A ring of 21 squares around 1/6 of a flux quantum

· · · A · B ·
· C D E F G H
· I ○ J K L ·
M N ○ ○ ○ O ·
P Q R S T U ·

A flux f = 1/6 threads the hole ○, and the lettered unit squares are field-free, with Neumann walls. Bound the lowest eigenvalue λ₁ of the continuum magnetic Laplacian.

Bounds, including those on the difference between two levels, are rounded outwards (lower ones down, upper ones up). Gaps and that difference come from the printed bounds.

For an upper bound, let ψ have constant modulus, and let its phase change only across the strips from the hole to the outside: D, I, O, R, S and T of length 1; FK and MN of length 2; AEJ and JKL of length 3. They cross at right angles in J and K, and add like resistors, to Σ1/length = 23/3, so λ₁ ≤ (π/3)²/(21×23/3) ≤ 0.00682.

From below, split ψ into its means on the squares and a remainder, which costs at least π². That gives 1/λ₁ ≤ 1/a + 1/π², where a is the lowest level of the squares' graph Laplacian, with the phase π/3 on QR. Less 0.00426, that matrix has these Gaussian pivots:

square | neighbours | diagonal | pivot
A | E | 0.99574 | 0.996
B | G | 0.99574 | 0.996
C | D I | 1.99574 | 1.996
D | C E | 1.99574 | 1.495
E | A D F J | 3.99574 | 2.322
F | E G K | 2.99574 | 2.565
G | B F H L | 3.99574 | 2.602
H | G | 0.99574 | 0.611
I | C N | 1.99574 | 1.268
J | E K | 1.99574 | 1.451
K | F J L | 2.99574 | 1.484
L | G K O | 2.99574 | 1.153
M | N P | 1.99574 | 1.996
N | I M Q | 2.99574 | 1.641
O | L U | 1.99574 | 1.112
P | M Q | 1.99574 | 1.339
Q | N P R | 2.99574 | 1.096
R | Q S | 1.99574 | 1.083
S | R T | 1.99574 | 1.073
T | S U | 1.99574 | 1.064
U | O T | 1.99574 | 0.00011

All 21 are positive, so a > 0.00426 and λ₁ ≥ 0.00425. On Crouzeix–Raviart triangles of diameter h:

h | edges | Liu's bound | linear Ritz | gap/Ritz | time
1 | 144 | 0.00461 | 0.00562 | 18% | 20 ms
1/2 | 540 | 0.00487 | 0.00528 | 7.8% | 50 ms
1/4 | 2088 | 0.00498 | 0.00515 | 3.3% | 80 ms
1/8 | 8208 | 0.005027 | 0.005091 | 1.3% | 0.4 s

Given Liu's bound on a higher level, Lehmann–Goerisch with quartic elements encloses two.

f | graph bound | given | λ₁ | λ₂ | strips' bound
1/12 | 0.00106 | λ₃ ≥ 0.278 | 0.001272 to 0.001273 | 0.1254 to 0.1256 | π²/5796 ≤ 0.00171
1/6 | 0.00425 | λ₃ ≥ 0.293 | 0.005058 to 0.005059 | 0.1134 to 0.1135 | π²/1449 ≤ 0.00682
1/4 | 0.00947 | λ₃ ≥ 0.314 | 0.01124 to 0.01125 | 0.09782 to 0.09783 | π²/644 ≤ 0.0154
1/3 | 0.0164 | λ₃ ≥ 0.335 | 0.01953 to 0.01955 | 0.08144 to 0.08145 | 4π²/1449 ≤ 0.0273
5/12 | 0.0245 | λ₃ ≥ 0.353 | 0.02899 to 0.02900 | 0.06669 to 0.06671 | 25π²/5796 ≤ 0.0426
1/2 | 0.0297 | λ₃ ≥ 0.361 | 0.03482 to 0.03483 | 0.05904 to 0.05905 | π²/161 ≤ 0.0614

At f = 1/2 they avoid crossing by 0.0242 to 0.0243, and the lower quartic state has these probabilities, in percent and uncertified:

  ·   ·   · 7.9   · 8.9   ·
  · 4.6 6.1 7.6 8.1 8.3 8.7
  · 3.0   ○ 7.7 7.6 7.1   ·
1.4 1.5   ○   ○   ○ 4.8   ·
1.1 0.7 0.1 0.3 1.5 3.0   ·